The best order of 5 unequal ions in a quartic well

5 classical particles move on the x axis: 2 of kind A (charge q = 3, trap energy 0.75x⁴), 2 of kind B (charge q = 4, trap energy x⁴) and 1 of kind C (charge q = 6, trap energy 1.5x⁴). A pair at distance r adds qq′/r. Find the order in the ground state, and enclose its energy E₀.

Bounds, including the cost of other orders, are rounded outwards (lower ones down, upper ones up), and the closest rival's energy down and its slack up. Percentages come from the printed bounds.

In a fixed order each pair energy is convex in x′ − x, so it lies above its tangent at trial positions, a constant force qq′/r². The particles then decouple. With G the net force on one from the others, minimizing qx⁴/4 − Gx gives E ≥ E_trial − Σ [qx⁴/4 − Gx + ¾(G⁴/q)^(1/3)] for that whole order. Take BBAAC at −1.88, −0.98, −0.1, 0.71, 1.7. For each later particle, a row gives the distance, the pair energy and the force on that particle.
B₁ | 0.9, 17.7778, 19.7531 | 1.78, 6.7416, 3.7874 | 2.59, 4.6332, 1.7889 | 3.58, 6.7039, 1.8726
B₂ | 0.88, 13.6364, 15.4959 | 1.69, 7.1006, 4.2015 | 2.68, 8.9552, 3.3415
A₃ | 0.81, 11.1111, 13.7174 | 1.8, 10, 5.5556
A₄ | 0.99, 18.1818, 18.3655
particle | G | qx³ | slack
B₁ | −27.202 | −26.5787 | 0.00456
B₂ | −3.2858 | −3.7648 | 0.0103
A₃ | 0.0103 | −0.003 | 0.00227
A₄ | 1.3423 | 1.0737 | 0.00755
C₅ | 29.1352 | 29.478 | 0.00113
The rows' pair energies sum to 35.8565 + 29.6922 + 21.1111 + 18.1818, and the trap adds 26.1332. The minimum for BBAAC is therefore in [130.948, 130.975].

trial for BBAAC | lower | upper | gap/E₀
equal spacing 0.9 from −1.9, matched to the equilibrium | 119 | 132 | 9.9%
equilibrium rounded to 0.1 | 130.31 | 131.00 | 0.53%
equilibrium rounded to 0.01 | 130.948 | 130.975 | 0.021%
equilibrium rounded to 0.001 | 130.9639 | 130.9715 | 0.0058%

The closest rival, ABABC, taken at −1.99, −1.17, −0.3, 0.61, 1.7, has the unbalanced forces −0.453, 0.435, 0.095, 0.208, −0.542, so it can't go below its energy less its slack, 131.110 − 0.029 = 131.081. Certifying all 16 orders (up to reflection) at their equilibria, in interval arithmetic, took 0.02 s.
rank | order | spacings | E, at least
1 | BBAAC | 0.91, 0.88, 0.81, 0.98 | 130.9714
2 | ABABC | 0.83, 0.87, 0.91, 1.08 | 131.107
3 | ABBAC | 0.83, 0.96, 0.91, 0.99 | 131.139
4 | BAABC | 0.82, 0.78, 0.90, 1.08 | 131.205
5 | BABAC | 0.83, 0.87, 0.90, 0.99 | 131.209
6 | ACABB | 0.97, 1.06, 0.90, 0.92 | 131.210
7 | AABBC | 0.75, 0.85, 1.00, 1.09 | 131.442
8 | ABBCA | 0.84, 0.98, 1.17, 0.98 | 131.487
9 | ACBAB | 0.97, 1.16, 0.89, 0.84 | 131.526
10 | ABACB | 0.83, 0.89, 1.07, 1.07 | 131.534
11 | BAACB | 0.83, 0.80, 1.06, 1.06 | 131.606
12 | AABCB | 0.75, 0.87, 1.17, 1.07 | 131.923
13 | BACAB | 0.84, 1.03, 1.03, 0.84 | 132.25
14 | ABCAB | 0.84, 1.13, 1.04, 0.84 | 132.26
15 | ABCBA | 0.84, 1.14, 1.14, 0.84 | 132.27
16 | AACBB | 0.76, 1.01, 1.16, 0.93 | 132.30
The first equilibrium's energy is at most 130.9715. So 130.9714 ≤ E₀ ≤ 130.9715, and the ground state is BBAAC. Any inequivalent order costs at least 0.13 more, about 0.099% of E₀.